Bazley's bounds for two electrons on a 3-sphere, with truncated Coulomb repulsion

Two electrons on the surface of a 3-sphere in ℝ⁴ have H = −½(∇₁² + ∇₂²) + V, with V = 20/(0.5 + r) along the chord r, for unit radius. E is the second level of symmetry ³D°, whose states are functions of r times (x₁y₂ − x₂y₁)(z₁ + z₂) + (x₁z₂ − x₂z₁)(y₁ + y₂).

Bounds are rounded outwards (lower ones down, upper ones up). Gaps and other percentages come from the printed numbers.

Write the state as f(r) times the free state with orbital momenta 1 and 2. On f, H = 11/2 + K + V, and means ⟨…⟩ have the weight r⁴(4 − r²)^(5/2) on [0, 2]. Here Krᵏ = ¼k(k + 10) rᵏ − k(k + 3) rᵏ⁻², so Kr² = −10 + 6r² and Kr⁴ = −28r² + 14r⁴. ⟨Krᵏ⟩ = 0 and ⟨r⟩ = μ = (8192/2079)/π ≈ 1.254254 give ⟨r²⟩ = 5/3, ⟨r³⟩ = (24/13)μ, ⟨r⁴⟩ = 10/3, ⟨r⁵⟩ = (256/65)μ, ⟨r⁶⟩ = 15/2, ⟨r⁷⟩ = (2048/221)μ, ⟨r⁸⟩ = 55/3 and ⟨r⁹⟩ = (98304/4199)μ.

K has eigenfunctions f₀ = 1, f₁ = 1 − (3/5)r² and f₂ = 1 − (7/5)r² + (2/5)r⁴, at 0, 6 and 14, and ⟨f₁²⟩ = ⟨1 − (6/5)r² + (9/25)r⁴⟩ = 1 − 2 + 6/5 = 1/5 and ⟨f₂²⟩ = ⟨1 − (14/5)r² + (69/25)r⁴ − (28/25)r⁶ + (4/25)r⁸⟩ = 1 − 14/3 + 46/5 − 42/5 + 44/15 = 1/15. If P projects on the first n, Schwarz's inequality gives Bazley's V ≥ P(PV⁻¹P)⁻¹P. K plus this smaller operator is an n × n matrix with all other levels untouched, so its levels are lower bounds. V⁻¹ = (0.5 + r)/20 needs
⟨f₀|0.5 + r|f₀⟩ = ⟨1/2 + r⟩ = 1/2 + μ
⟨f₀|0.5 + r|f₁⟩ = ⟨1/2 + r − (3/10)r² − (3/5)r³⟩ = 1/2 + μ − 1/2 − (72/65)μ = −(7/65)μ
⟨f₁|0.5 + r|f₁⟩ = ⟨1/2 + r − (3/5)r² − (6/5)r³ + (9/50)r⁴ + (9/25)r⁵⟩ = 1/10 + (329/1625)μ
⟨f₀|0.5 + r|f₂⟩ = ⟨1/2 + r − (7/10)r² − (7/5)r³ + (1/5)r⁴ + (2/5)r⁵⟩ = −(3/325)μ
⟨f₁|0.5 + r|f₂⟩ = ⟨1/2 + r − r² − 2r³ + (31/50)r⁴ + (31/25)r⁵ − (3/25)r⁶ − (6/25)r⁷⟩ = −(903/27625)μ
⟨f₂|0.5 + r|f₂⟩ = ⟨1/2 + r − (7/5)r² − (14/5)r³ + (69/50)r⁴ + (69/25)r⁵ − (14/25)r⁶ − (28/25)r⁷ + (2/25)r⁸ + (4/25)r⁹⟩ = 1/30 + (2091/30875)μ.
Normalized, V⁻¹ ≈ [[0.08771, −0.01510, −0.002242], [−0.01510, 0.08848, −0.01775], [−0.002242, −0.01775, 0.08871]], which is inverted before rounding.
For n = 2, inverting and adding K gives [[11.7460, 2.0047], [2.0047, 17.6435]], with second eigenvalue 14.69475 + √(2.94875² + 2.0047²) ≈ 18.260. Merging all its eigenvalues, 11.129 and 18.260, with the untouched 14, 24, … leaves E − 11/2 ≥ 14.000.
For n = 3, inverting and adding K gives [[11.79122, 2.15889, 0.73007], [2.15889, 18.16945, 2.49002], [0.73007, 2.49002, 25.78972]], with second eigenvalue 17.971 < 24, so E − 11/2 ≥ 17.970.

Rayleigh–Ritz in the same functions gives upper bounds. Here are the bounds on E − 11/2, with gaps relative to V's shift of this level, about 12.0.
n | lower | upper | gap
2 | 14.000 | 18.962 | 41%
3 | 17.9705 | 17.9748 | 0.036%
4 | 17.9710 | 17.9732 | 0.018%
8 | 17.97218 | 17.97229 | 0.00092%
16 | 17.9722657 | 17.9722682 | 2.1×10⁻⁵%
32 | 17.972267947 | 17.972267979 | 2.7×10⁻⁷%
The last step divides the gap by (2.1×10⁻⁵)/(2.7×10⁻⁷) ≈ 78, and 96% of the rest is the lower bound's, measured from the middle of the final enclosure. Inner projections and Rayleigh–Ritz on 12 powers of r, odd ones included (70 ms), give 17.97226797751 ≤ E − 11/2 ≤ 17.97226797769. Altogether 23.47226797751 ≤ E ≤ 23.47226797769.